The best order of 9 unequal ions on a ring

9 classical particles move on a circle of radius 1: 2 of kind A (charge q = 2), 4 of kind B (charge q = 4), 2 of kind C (charge q = 6) and 1 of kind D (charge q = 9). A pair at chord distance r adds qq′/r. Find the order in the ground state, and enclose its energy E₀.

Bounds, including the cost of other orders, are rounded outwards (lower ones down, upper ones up), and the closest rival's energy down and its slack up. Percentages come from the printed bounds.

Clusters first. Each pair is best off diametrically opposite, which gives AA 1 × 2, AB 8 × 4, AC 4 × 6, AD 2 × 9, BB 6 × 8, BC 8 × 12, BD 4 × 18, CC 1 × 18, CD 2 × 27. So E₀ ≥ 364. The sum of a triple's three such pair energies has the minimum (certified as below) AAB 11.437 (×4), AAC 15.816 (×2), AAD 22.265 (×1), ABB 18.276 (×12), ABC 24.912 (×16), ABD 34.671 (×8), ACC 33.750 (×2), ACD 46.755 (×4), BBB 27.713 (×4), BBC 36.823 (×12), BBD 50.162 (×6), BCC 48.317 (×4), BCD 65.133 (×8), CCD 82.851 (×1). Each pair lies in 7 triples, and dividing the total by 7 gives E₀ ≥ 414.33. The 126 clusters of 4, divided by 21, give 454.25. The 126 clusters of 5, divided by 35, give 487.75.

In a fixed cyclic order a pair's angle θ stays between 0 and 2π, and with r = 2 sin(θ/2) its energy has a second derivative of at least (1/8)qq′. Under shifts δ with Σqδ = 0, the pairs' Taylor terms ½ × (1/8)qq′(δ − δ′)² add up to (41/16)Σqδ², as Σq = 41. So trial angles with net torques G (per radian) bound their whole order by E ≥ E_trial − Σ (4/41)G²/q. Take ABBCBBCAD at 0, 30.9, 68.5, 112, 155.5, 193.4, 237.1, 273.9, 317.3 degrees. For each later particle, a row gives the distance, the pair energy and the torque on that particle, each calculated from the angles.
A₁ | 0.533, 15.015164, 27.163 | 1.126, 7.107258, 5.219 | 1.658, 7.237308, 2.441 | 1.954, 4.093198, 0.444 | 1.986, 4.027505, −0.237 | 1.757, 6.830598, −1.858 | 1.365, 2.929818, −1.568 | 0.728, 24.720918, −31.621
B₂ | 0.645, 24.824237, 36.46 | 1.3, 18.458376, 10.787 | 1.771, 9.035529, 2.372 | 1.977, 8.094204, 0.623 | 1.948, 12.320633, −1.434 | 1.705, 4.691311, −1.437 | 1.198, 30.0489, −20.084
B₃ | 0.741, 32.383644, 40.585 | 1.377, 11.621917, 6.123 | 1.773, 9.023158, 2.354 | 1.99, 12.059628, 0.602 | 1.951, 4.100316, −0.462 | 1.65, 21.815181, −7.469
C₄ | 0.741, 32.383644, 40.585 | 1.304, 18.402131, 10.697 | 1.775, 20.283668, 5.268 | 1.975, 6.075633, 0.484 | 1.951, 27.671702, −3.105
B₅ | 0.649, 24.634872, 35.874 | 1.307, 18.364894, 10.638 | 1.718, 4.656795, 1.388 | 1.975, 18.229439, 1.46
B₆ | 0.744, 32.242641, 40.204 | 1.292, 6.190762, 3.656 | 1.765, 20.395732, 5.434
C₇ | 0.631, 19.008453, 28.571 | 1.288, 41.917419, 24.889
A₈ | 0.739, 24.340984, 30.583
particle | G | slack
A₁ | 0.017 | 1.41×10⁻⁵
B₂ | −0.124 | 0.000375
B₃ | −0.054 | 7.11×10⁻⁵
C₄ | −0.116 | 0.000219
B₅ | 0.164 | 0.000656
B₆ | 0.017 | 7.05×10⁻⁶
C₇ | −0.04 | 2.60×10⁻⁵
A₈ | 0.049 | 0.000117
D₉ | 0.087 | 8.20×10⁻⁵
The rows' pair energies sum to 71.961767 + 107.47319 + 91.003844 + 104.816778 + 65.886 + 58.829135 + 60.925872 + 24.340984. The minimum for ABBCBBCAD is therefore in [585.2360, 585.2376].

trial for ABBCBBCAD | lower | upper | gap/E₀
equal spacing | 545 | 589 | 7.5%
equilibrium rounded to 5° | 564 | 587 | 3.9%
equilibrium rounded to 1° | 584.59 | 585.28 | 0.12%
equilibrium rounded to 0.1° | 585.2360 | 585.2376 | 0.00027%
Measured from the final upper bound, the cluster bounds leave 38%, 29%, 22% and 17%.

The closest rival, ABCBBCBAD, taken at 0, 31.1, 74.7, 118.3, 156.2, 199.8, 243.4, 274.5, 317.2, has the torques −0.065, −0.05, 0.061, 0.081, −0.09, −0.085, −0.01, −0.086, 0.243, so it can't go below its energy less its slack, 585.2497 − 0.0019 = 585.2478. Certifying all 216 orders (up to rotation and reflection) at their equilibria, in interval arithmetic, took 0.9 s. The table has the lowest 14 and the highest two.
rank | order | spacings, each to the nearest degree | E, at least
1 | ABBCBBCAD | 31, 38, 44, 44, 38, 44, 37, 43, 43 | 585.23740
2 | ABCBBCBAD | 31, 44, 44, 38, 44, 44, 31, 43, 43 | 585.2496
3 | ABCBBBCAD | 31, 44, 43, 38, 38, 44, 37, 43, 43 | 585.2507
4 | ACBBBBCAD | 37, 44, 38, 37, 38, 44, 37, 43, 43 | 585.2670
5 | ABBCBCBAD | 31, 38, 44, 44, 44, 44, 31, 43, 43 | 585.2684
6 | ABBBCBCAD | 31, 37, 38, 44, 44, 44, 37, 43, 43 | 585.2802
7 | ABCACBBBD | 31, 44, 36, 36, 43, 38, 38, 51, 43 | 585.358
8 | ABBCACBBD | 31, 38, 43, 36, 36, 44, 38, 52, 43 | 585.367
9 | ACACBBBBD | 37, 36, 36, 43, 38, 37, 38, 52, 43 | 585.367
10 | ABBCCBBAD | 31, 38, 44, 50, 44, 38, 31, 43, 43 | 585.422
11 | ABBBCCBAD | 31, 37, 38, 44, 50, 44, 31, 43, 43 | 585.446
12 | ABCBBCABD | 31, 44, 44, 38, 43, 36, 31, 51, 43 | 585.449
13 | ABDACBBBC | 31, 51, 43, 37, 44, 38, 38, 43, 36 | 585.456
14 | ABBCBCABD | 31, 38, 44, 44, 44, 36, 31, 51, 43 | 585.461
215 | AABBBCDCB | 23, 29, 37, 37, 44, 59, 59, 43, 29 | 587.49
216 | AABBCDCBB | 22, 29, 37, 44, 59, 59, 44, 37, 29 | 587.55
The first equilibrium's energy is at most 585.23741. So 585.23740 ≤ E₀ ≤ 585.23741, and the ground state is ABBCBBCAD. Any inequivalent order costs at least 0.012 more, about 0.0021% of E₀.